Casimir bounds for Mn₈ as a triply bridged double cubane

All 8 sites are Mn²⁺ (s = 5/2). H = Σ J Sᵢ·Sⱼ over 15 bonds (model values, cm⁻¹):
J = 6 on 1–2, 1–3, 1–4, 2–3, 2–4, 3–4, 5–6, 5–7, 5–8, 6–7, 6–8, 7–8
J = 4 on 2–7, 3–6, 4–5
Bound E₀, the lowest of its 1,679,616 energies, by splitting H into solvable pieces.

Bounds are rounded outwards (lower ones down, upper ones up). Gaps, the slack and its shares come from the printed numbers.

If H is a sum of pieces, E₀ is at least the sum of their lowest eigenvalues. S(A) sums the spins on the sites A, so S(A)² = Σ s(s+1) + 2Σ Sᵢ·Sⱼ. Two such spins of sizes a and b, coupled to c (written a ⊗ b → c), have S(A)·S(B) = [c(c+1) − a(a+1) − b(b+1)]/2. Images are under the 12 symmetries generated by (3 4)(5 6), (2 3)(6 7) and (1 8)(2 5)(3 6)(4 7).

Minimizing each bond, E₀ ≥ −12×6×(5/2)×(5/2 + 1) − 3×4×(5/2)×(5/2 + 1) = −735. That would need S₂·S(1,3,4,7) = −4×8.75 = −35, below its minimum −27.5.

A star is a site with some of its neighbours. A linear program shares the couplings among stars:
  2 S₂·S(1,3,4,7) ≥ −2×(5/2)×(10 + 1) = −55 [6 images]
  3 S₁·S(2,3,4) ≥ −3×(5/2)×(15/2 + 1) = −63.75; likewise S₈·S(5,6,7)
  S₂·S(1,3,4) ≥ −(5/2)×(15/2 + 1) = −21.25; likewise S₃·S(1,2,4), S₄·S(1,2,3), S₅·S(6,7,8), S₆·S(5,7,8) and S₇·S(5,6,8)
Pairs in several pieces get their full J: 3 + 2 + 1 = 6 on 1–2; 2×2 + 2×1 = 6 on 2–3; 2×2 = 4 on 2–7 (and pairs equivalent by symmetry). So E₀ ≥ −6×55 − 2×63.75 − 6×21.25 = −585. No weights do better: ⟨Sᵢ·Sⱼ⟩ = −85/12 on 1–2, 1–3, 1–4, 2–3, 2–4, 3–4, 5–6, 5–7, 5–8, 6–7, 6–8, 7–8; −6.25 on 2–7, 3–6, 4–5 obeys all such inequalities at this energy. But it makes S(1,2,3,4)² = 35 + 2×(−6×85/12) = −50, below its minimum 0.

Adding triangles and tetrahedra:
  3 S(1,2,3,4)² ≥ 0; likewise S(5,6,7,8)²
  4 S₂·S₇ ≥ −4×(5/2)×(5/2 + 1) = −35; likewise S₃·S₆ and S₄·S₅
Subtract the squares' s(s+1) terms, 24×8.75 = 210. So E₀ ≥ −3×35 − 210 = −315. Bicliques such as S(1,2)·S(3,4) gain nothing.

S(A)², S(B)² and S(A)·S(B) commute, so mixed pieces are solvable too, bonded or not:
  2 S₂·S(1,3,4,7) + 0.5 S(1,3,4,7)² is least at 5/2 ⊗ 5 → 5/2: 2×(−15) + 0.5×30 = −15 [6 images]
  −S₂·S(5,6,8) + 0.5 S(5,6,8)² is least at 5/2 ⊗ 5/2 → 5: −6.25 + 0.5×8.75 = −1.875 [6 images]
Pairs in several pieces get their full J: 2 + 4×1 = 6 on 1–2; 1 − 1 = 0 on 1–5; 2×2 + 2×1 = 6 on 2–3; 2×1 − 2×1 = 0 on 2–5; 2×2 = 4 on 2–7 (and pairs equivalent by symmetry). Subtract the squares' s(s+1) terms, 21×8.75 = 183.75. So E₀ ≥ −6×15 − 6×1.875 − 183.75 = −285.

Any state's mean energy bounds E₀ from above. A collinear state with 2, 3, 5, 8 down frustrates 1–4, 2–3, 5–8, 6–7 and gives −8×37.5 − 3×25 + 4×37.5 = −225. In a coupled state Sᵢ acts as gᵢS(A) (projection theorem), with g = 1 at first. Joining A to B adds the energy K times the product S(A)·S(B), where K = Σ J gᵢgⱼ over the bonds between them:
  Align S(1,7) to 5: g = 1/2.
  Align S(2,8) to 5: g = 1/2.
  Align S(3,5) to 5: g = 1/2.
  Align S(4,6) to 5: g = 1/2.
  S(1,7) with S(2,8), 5 ⊗ 5 → 0: product (0 − 30 − 30)/2 = −30, K = 2×6×(1/2)×(1/2) + 4×(1/2)×(1/2) = 4, energy −120.
  S(3,5) with S(4,6), 5 ⊗ 5 → 0: product (0 − 30 − 30)/2 = −30, K = 2×6×(1/2)×(1/2) + 2×4×(1/2)×(1/2) = 5, energy −150.
So E₀ ≤ −120 − 150 = −270, with S = 0.

method | certified E₀ | relative gap to −279.77
15 bonds | ≥ −735.00 | 163%
+ 74 stars | ≥ −585.00 | 109%
+ 10 triangles and tetrahedra | ≥ −315.00 | 13%
+ 9 bicliques | ≥ −315.00 | 13%
12 pieces as above | ≥ −285.00 | 1.9%
SDP, ⟨O†O⟩ ≥ 0 for O linear in the spins (6 moments, <0.1 s) | ≥ −315.01 | 13%
SDP, O quadratic (59 moments, <0.1 s) | ≥ −283.81 | 1.4%
collinear | ≤ −225.00 | 20%
coupled | ≤ −270.00 | 3.5%
matrix-product state (80 multiplets kept, S = 0, 2 s) | ≤ −279.77 | 0

Uncertified ⟨Sᵢ·Sⱼ⟩, averaged over images, in the matrix-product state (coupled state in brackets): −2.85 (−2.50) on 1–2, −2.50 (−2.50) on 2–3, −7.24 (−7.50) on 2–7. The last split's slack, −279.77 + 285 = 5.23, divides among its pieces by how far their means in that state (from unrounded correlations) exceed their minima:
piece | mean | minimum | share with images
2 S₂·S(1,3,4,7) + 0.5 S(1,3,4,7)² | −14.564 | −15 | 50%
−S₂·S(5,6,8) + 0.5 S(5,6,8)² | −1.44 | −1.875 | 50%